The magnetization curve of the spin-½ XXZ bond-alternating chain

Each cell n ∈ ℤ has spins aₙ and bₙ of length ½ (ħ = 1), and

H = H₀ − h Sᶻ_total, with H₀ = Σₙ [aˣₙbˣₙ + aʸₙbʸₙ − 0.5 aᶻₙbᶻₙ + 0.75 (bˣₙaˣₙ₊₁ + bʸₙaʸₙ₊₁) − 0.375 bᶻₙaᶻₙ₊₁].

Bound M, the ground state's Sᶻ per cell, for h ≥ 0.

Bounds on energies, M and h are rounded outwards (lower ones down, upper ones up). Widths come from the printed bounds.

Let e(h) be the ground-state energy per cell. At h = 0.25, the translates of

K = 0.38 (aˣ₁bˣ₁ + aʸ₁bʸ₁) + 0.62 (aˣ₂bˣ₂ + aʸ₂bʸ₂) − 0.2 aᶻ₁bᶻ₁ − 0.3 aᶻ₂bᶻ₂ + 0.49 (bˣ₁aˣ₂ + bʸ₁aʸ₂) + 0.26 (bˣ₂aˣ₃ + bʸ₂aʸ₃) − 0.24 bᶻ₁aᶻ₂ − 0.135 bᶻ₂aᶻ₃ − 0.05 aᶻ₁ − 0.17 aᶻ₂ − 0.03 aᶻ₃ − 0.12 bᶻ₁ − 0.13 bᶻ₂

add up to H. The lowest sectors of K begin at −0.477 for total Sᶻ = −½ (10 states), −0.547 for ½ (10), −0.5481 for 3/2 (5) and −0.46875 for 5/2 (1). So e(0.25) ≥ −0.549.

Below, L ≤ e comes in the same way from clusters of up to eleven spins, with optimized weights. These are separate certificates, which are not printed, and L(0.25) = −0.5386 improves on the bound from K. A matrix-product state with ⟨H₀⟩ ≤ ε and magnetization m (both rounded safely) gives e ≤ U = ε − hm, rounded up. Reversing all spins shows that M ≥ 0 for h > 0. A ground state at h is a trial state at h′, so (h′ − h)M ≤ U(h) − L(h′), and the best h′ on each side gives the last column. A cluster certificate proves M = 1 for h > 0.438.

h | ε | m | U | L | proved M
0 | −0.4837 | 0 | −0.4837 | −0.4875 | within ±0.12
0.05 | −0.4815 | 0.0718 | −0.485 | −0.4897 | 0 to 0.20
0.1 | −0.475 | 0.1585 | −0.4908 | −0.495 | 0.03 to 0.29
0.15 | −0.464 | 0.2464 | −0.5009 | −0.5054 | 0.11 to 0.37
0.2 | −0.4481 | 0.3371 | −0.5155 | −0.5193 | 0.20 to 0.47
0.25 | −0.4267 | 0.4319 | −0.5346 | −0.5386 | 0.30 to 0.55
0.3 | −0.3987 | 0.5336 | −0.5587 | −0.5618 | 0.40 to 0.66
0.35 | −0.3619 | 0.6468 | −0.5882 | −0.5914 | 0.52 to 0.75
0.4 | −0.3101 | 0.7845 | −0.6239 | −0.6256 | 0.65 to 0.90
0.45 | −0.21875 | 1 | −0.66875 | −0.66875 | 1

The trial magnetization rises at every step of this grid until it saturates.

At h = 0.2, the rows 0.1 and 0.25 give (−0.495 + 0.5155)/0.1 ≤ M ≤ (−0.5155 + 0.5386)/0.05. That interval depends on the cluster (a run of sites in the order a₁, b₁, a₂, …) as follows. The row a₁…a₃ beats the −0.549 of K on the same cluster, because K has simple weights in place of the optimal ones.

best of up to three clusters of each length, by the sum of both L | L(0.1) | L(0.25) | M(0.2) | width, as a part of saturation | time
a₁b₁a₂ | −0.549 | −0.596 | 0 to 1 | 100% | 0.04 s
a₁…b₂ | −0.522 | −0.563 | 0 to 0.95 | 95% | 0.06 s
a₁…a₃ | −0.513 | −0.548 | 0.02 to 0.65 | 63% | 0.1 s
a₁…b₃ | −0.502 | −0.547 | 0.13 to 0.63 | 50% | 0.1 s
a₁…a₄ | −0.502 | −0.545 | 0.13 to 0.59 | 46% | 0.2 s
a₁…b₄ | −0.4978 | −0.541 | 0.17 to 0.51 | 34% | 0.8 s
a₁…a₅ | −0.4973 | −0.5396 | 0.18 to 0.49 | 31% | 2 s
a₁…b₅ | −0.4961 | −0.5396 | 0.19 to 0.49 | 30% | 3 s
first table (up to 11 spins) | −0.495 | −0.5386 | 0.20 to 0.47 | 27% | 8 s

The rounded table can't prove an exactly flat plateau, but it limits how wide one can be. A state of magnetization M has ⟨H₀⟩ ≥ L + hM for every row of the first table. To be a ground state it must lie at or below every trial energy, which is possible only between the fields listed here for chosen values of M.

M | ⟨H₀⟩ ≥ | lowest h | highest h
0 | −0.4875 | 0 | (−0.475 + 0.4875)/0.1585 ≤ 0.08
1/2 | −0.4118 | (−0.4118 + 0.4481)/(0.5 − 0.3371) ≥ 0.22 | (−0.3619 + 0.4118)/(0.6468 − 0.5) ≤ 0.34